Width of the first band of the optical superlattice 5 cos 2x + 8 cos 4x − 10 cos 10x

An atom on the infinite line has H = −d²/dx² + V with V = 5 cos 2x + 8 cos 4x − 10 cos 10x, of period π, in recoil units. Bound the width of band 1, counting the lowest as 1.

Bounds are rounded outwards (lower ones down, upper ones up). Percentages, and bounds on the width for this V, come from the printed numbers.

V is even, so by Floquet theory gap n lies between the levels aₙ and bₙ that grow out of cos nx and sin nx. Band 1 runs from a₀ to min(a₁, b₁), and bounding all three as below shows that these are a₀ and b₁. Subdividing the period proves V ≥ v = −15.3, against −23 from the amplitudes alone.

a₀ is the lowest level among 1, cos 2x, cos 4x, …, where
V × 1 = 5 cos 2x + 8 cos 4x − 10 cos 10x
V cos 2x = 2.5 + 4 cos 2x + 2.5 cos 4x + 4 cos 6x − 5 cos 8x − 5 cos 12x
V cos 4x = 4 + 2.5 cos 2x − 2.5 cos 6x + 4 cos 8x − 5 cos 14x
V cos 6x = 4 cos 2x − 2.5 cos 4x + 2.5 cos 8x + 4 cos 10x − 5 cos 16x
V cos 8x = −5 cos 2x + 4 cos 4x + 2.5 cos 6x + 2.5 cos 10x + 4 cos 12x − 5 cos 18x
Twice the mean of f(H − E)g, for f and g up to cos 8x, is the matrix

  [−2E, 5, 8, 0, 0]
  [5, 8 − E, 2.5, 4, −5]
  [8, 2.5, 16 − E, −2.5, 4]
  [0, 4, −2.5, 36 − E, 2.5]
  [0, −5, 4, 2.5, 64 − E]

At E = −2.49 its pivots in Gaussian elimination (exact in sign) are 4.98, 5.47, 0.0435, −19.3 and 135. As one is negative, min–max gives a₀ < −2.49. On the omitted waves H − E ≥ q² + v − E, where q ≥ 10 is the wave number. So the Schur complement is at least the matrix minus Σ uuᵀ/(q² + v − E), with u each wave's column of couplings. For the lower bound take E = −3.01:

omitted | u | denominator
cos 10x | (−10, 0, 0, 4, 2.5) | 100 − 15.3 + 3.01 = 87.71
cos 12x | (0, −5, 0, 0, 4) | 144 − 15.3 + 3.01 = 131.71
cos 14x | (0, 0, −5, 0, 0) | 196 − 15.3 + 3.01 = 183.71
cos 16x | (0, 0, 0, −5, 0) | 256 − 15.3 + 3.01 = 243.71
cos 18x | (0, 0, 0, 0, −5) | 324 − 15.3 + 3.01 = 311.71

The entries that change are
(1, 1): 6.02 − 100/87.71 ≈ 4.87988
(1, 4): 0 + 40/87.71 ≈ 0.45605
(1, 5): 0 + 25/87.71 ≈ 0.28503
(2, 2): 11.01 − 25/131.71 ≈ 10.82019
(2, 5): −5 + 20/131.71 ≈ −4.84815
(3, 3): 19.01 − 25/183.71 ≈ 18.87392
(4, 4): 39.01 − 16/87.71 − 25/243.71 ≈ 38.72500
(4, 5): 2.5 − 10/87.71 ≈ 2.38599
(5, 5): 67.01 − 6.25/87.71 − 16/131.71 − 25/311.71 ≈ 66.73706

The pivots become 4.88, 5.70, 0.0621, 35.2 and 15.7. As none is negative, a₀ ≥ −3.01.

b₁ is the lowest level among sin x, sin 3x, sin 5x, …, where
V sin x = −2.5 sin x − 1.5 sin 3x + 4 sin 5x + 5 sin 9x − 5 sin 11x
V sin 3x = −1.5 sin x + 2.5 sin 5x + 9 sin 7x − 5 sin 13x
V sin 5x = 4 sin x + 2.5 sin 3x + 5 sin 5x + 2.5 sin 7x + 4 sin 9x − 5 sin 15x
V sin 7x = 9 sin 3x + 2.5 sin 5x + 2.5 sin 9x + 4 sin 11x − 5 sin 17x
V sin 9x = 5 sin x + 4 sin 5x + 2.5 sin 7x + 2.5 sin 11x + 4 sin 13x − 5 sin 19x
Up to sin 9x the matrix is

  [−1.5 − E, −1.5, 4, 0, 5]
  [−1.5, 9 − E, 2.5, 9, 0]
  [4, 2.5, 30 − E, 2.5, 4]
  [0, 9, 2.5, 49 − E, 2.5]
  [5, 0, 4, 2.5, 81 − E]

At E = −2.53 its pivots are 1.03, 9.35, 9.58, 39.7 and −3.89. As one is negative, b₁ < −2.53. For the lower bound take E = −2.79:

omitted | u | denominator
sin 11x | (−5, 0, 0, 4, 2.5) | 121 − 15.3 + 2.79 = 108.49
sin 13x | (0, −5, 0, 0, 4) | 169 − 15.3 + 2.79 = 156.49
sin 15x | (0, 0, −5, 0, 0) | 225 − 15.3 + 2.79 = 212.49
sin 17x | (0, 0, 0, −5, 0) | 289 − 15.3 + 2.79 = 276.49
sin 19x | (0, 0, 0, 0, −5) | 361 − 15.3 + 2.79 = 348.49

The entries that change are
(1, 1): 1.29 − 25/108.49 ≈ 1.059564
(1, 4): 0 + 20/108.49 ≈ 0.184349
(1, 5): 5 + 12.5/108.49 ≈ 5.115218
(2, 2): 11.79 − 25/156.49 ≈ 11.630245
(2, 5): 0 + 20/156.49 ≈ 0.127804
(3, 3): 32.79 − 25/212.49 ≈ 32.672347
(4, 4): 51.79 − 16/108.49 − 25/276.49 ≈ 51.552102
(4, 5): 2.5 − 10/108.49 ≈ 2.407826
(5, 5): 83.79 − 6.25/108.49 − 16/156.49 − 25/348.49 ≈ 83.558410

The pivots become 1.06, 9.51, 10.6, 38.9 and 0.265. As none is negative, b₁ ≥ −2.79.

So −0.3 ≤ b₁ − a₀ ≤ 0.48, which gives no useful lower bound on the width. With other numbers of waves in each sector:

waves | a₀ | b₁ | uncertainty/width | time
1 | [−13, 1] | [−6.9, −1.4] | 1.1×10⁴% | 2 ms
2 | [−5.8, −1.3] | [−3.8, −1.7] | 3647% | 3 ms
3 | [−3.02, −2.48] | [−2.84, −2.29] | 602% | 2 ms
4 | [−3.01, −2.49] | [−2.83, −2.31] | 575% | 2 ms
5 | [−3.01, −2.49] | [−2.79, −2.53] | 431% | 2 ms
6 | [−2.943, −2.915] | [−2.7595, −2.7502] | 21% | 2 ms
7 | [−2.941, −2.928] | [−2.7590, −2.7556] | 9.1% | 3 ms
8 | [−2.93975, −2.93944] | [−2.75877, −2.75841] | 0.37% | 3 ms
9 | [−2.93975, −2.93946] | [−2.75876, −2.75847] | 0.32% | 2 ms
10 | [−2.93975, −2.93946] | [−2.75876, −2.75864] | 0.23% | 3 ms
11 | [−2.9397349, −2.9397268] | [−2.7587509, −2.7587484] | 0.0059% | 3 ms
12 | [−2.9397347, −2.9397317] | [−2.75875077, −2.75875011] | 0.0020% | 3 ms
13 | [−2.93973455, −2.93973451] | [−2.75875076, −2.75875072] | 4.4×10⁻⁵% | 3 ms

The width therefore lies in [0.18098375, 0.18098383], about 18% of the free value 1 − 0.

A band's Wannier function is centred on x = 0 if its two edges have the same parity, and on π/2 otherwise (Kohn, Zak). Certified with up to 24 waves, and rounded outwards:

band | bottom | top | centre
1 | a₀ ≥ −2.94 | b₁ ≤ −2.75 | π/2
2 | a₁ ≥ −1.46 | b₂ ≤ −1.10 | π/2
3 | a₂ ≥ 5.96 | b₃ ≤ 7.08 | π/2

Changing one amplitude:

amplitude of cos 10x | width of band 1
10 | [0.148, 0.149]
0 | [0.171, 0.172]
−5 | [0.177, 0.178]
−10 | [0.180, 0.181]
−20 | [0.177, 0.178]
−30 | [0.162, 0.163]